How much charge puts SiH¹⁴⁺'s 1sσ level at −800/9?

An electron in ℝ³ has H = −½Δ − λ(14/r_A + 1/r_B) in atomic units, with A and B fixed 0.3 apart. 1sσ is the lowest level with axial angular momentum 0. We enclose the coupling λ at which its energy is −800/9.

Bounds are rounded outwards (lower ones down, upper ones up), and the denominator ⟨P·WP⟩ is rounded down. Gaps come from the printed bounds.

Put ξ = (r_A+r_B)/0.3, η = (r_B−r_A)/0.3 and ψ = e^(−2ξ)P(ξ,η). Times 2r_Ar_B, the equation becomes LP = λWP, with W = 4.5ξ + 3.9η ≥ 0.6 and
LP = −(ξ²−1)(P_ξξ − 4P_ξ) − 2ξ(P_ξ − 2P) − (1−η²)(P_ηη − 4P) + 2ηP_η.
L is symmetric for the weight e^(−4ξ), under which ξ and η are independent, with ⟨ξ⟩ = 5/4, ⟨ξ²⟩ = 13/8, ⟨η²⟩ = 1/3, ⟨η⁴⟩ = 1/5, ⟨η⁶⟩ = 1/7, ⟨η⁸⟩ = 1/9, ⟨η¹⁰⟩ = 1/11 and ⟨η¹²⟩ = 1/13.

λ is the lowest eigenvalue of this problem, and Temple's bound needs a floor ρ under the second. The values of 1/λ are the eigenvalues of the attraction relative to −½Δ + 800/9. For one charge Z they are (3/40)Z times 1 (once), 1/2, 1/3, …, from hydrogen's levels at m = 0. By Weyl's inequality, the sum's second is at most A's second plus B's first. So 1/λ₂ ≤ (21/20)(1/2) + (3/40)(1), and ρ = 5/3 will do. Adding the two top ones already gives λ ≥ 8/9.

L acts as
L(1) = 4 + 4ξ − 4η²,
L(η) = 6η + 4ξη − 4η³,
L(η²) = −2 + 10η² + 4ξη² − 4η⁴,
L(η³) = −6η + 16η³ + 4ξη³ − 4η⁵,
L(η⁴) = −12η² + 24η⁴ + 4ξη⁴ − 4η⁶,
so P = 2 + 4η + 4η² + 3η³ + η⁴ has LP = 8ξ + 6η + 16ξη + 20η² + 16ξη² + 32η³ + 12ξη³ + 8η⁴ + 4ξη⁴ − 12η⁵ − 4η⁶ and WP = 9ξ + 7.8η + 18ξη + 15.6η² + 18ξη² + 15.6η³ + 13.5ξη³ + 11.7η⁴ + 4.5ξη⁴ + 3.9η⁵.
Then ⟨P·LP⟩/⟨P·WP⟩ ≈ 207.655/221.834, the mean, is between 0.936 and 0.9361, so λ ≤ 0.9361. The residual f = LP − 0.94WP is
−0.46ξ − 1.332η − 0.92ξη + 5.336η² − 0.92ξη² + 17.336η³ − 0.69ξη³ − 2.998η⁴ − 0.23ξη⁴ − 15.666η⁵ − 4η⁶.
Averaged over η, f² is about 3.000 − 3.040ξ + 1.376ξ², and its exact coefficients give ⟨f²⟩ ≤ 1.44. The variance is at most ⟨f²/W⟩/⟨P·WP⟩, and W ≥ 0.6 puts that under 1.44/(0.6×221.834) ≤ 0.0109. Temple's bound, mean − variance/(ρ − mean), is λ ≥ 0.936 − 0.0109/(5/3 − 0.9361) ≥ 0.921.

Goerisch's device recovers what W ≥ 0.6 wastes: for any polynomial w, ⟨f²/W⟩ ≤ 2⟨fw⟩ − ⟨Ww²⟩ + ⟨(f−Ww)²⟩/0.6. From 2.40 at w = 0, the best w of degrees (0,1) in ξ and η gives 2.24 (λ ≥ 0.9221), (1,2) gives 1.64 (λ ≥ 0.9258), (1,4) gives 0.551 (λ ≥ 0.9326), (2,6) gives 0.398 (λ ≥ 0.9335) and (4,8) gives 0.388 (λ ≥ 0.9336).

At w = 0, dropping any term but the 2 from 2 + 4η + 4η² + 3η³ + η⁴ leaves only λ ≤ 1.08 without 4η, only λ ≤ 1.04 without 4η², [0.323, 0.964] without 3η³ and [0.815, 0.941] without η⁴.

Lehmann's method maximizes Temple's bound over all P of given degrees in ξ and η, still with ρ = 5/3. The small w has the same degrees as P, and the large w, which the gap refers to, one more in ξ and two more in η. Each row raises whichever degree turns out to help more.
degrees | λ ≥ (small w) | λ ≥ (large w) | λ ≤ | gap/λ | time
(0,0) | none | none | 1.363 | – | 1 ms
(0,1) | 0.259 | 0.860 | 1.027 | 18% | 2 ms
(0,2) | 0.862 | 0.921 | 0.950 | 3.1% | 3 ms
(0,3) | 0.9225 | 0.9322 | 0.9368 | 0.49% | 4 ms
(0,4) | 0.93329 | 0.93505 | 0.93561 | 0.060% | 5 ms
(0,5) | 0.93472 | 0.93544 | 0.93555 | 0.012% | 7 ms
(1,5) | 0.935415 | 0.935480 | 0.935511 | 0.0033% | 20 ms
(1,6) | 0.9354806 | 0.9355039 | 0.9355081 | 0.00045% | 30 ms
(2,6) | 0.9355033 | 0.9355063 | 0.9355076 | 0.00014% | 70 ms

By scaling, charges 14 and 1 at the distance 0.3λ have the energy (−800/9)/λ². By the virial theorem, distance times energy falls as they part, so SiH¹⁴⁺ at 0.3 has 1sσ below (−800/9)/0.935508 ≤ −95.01.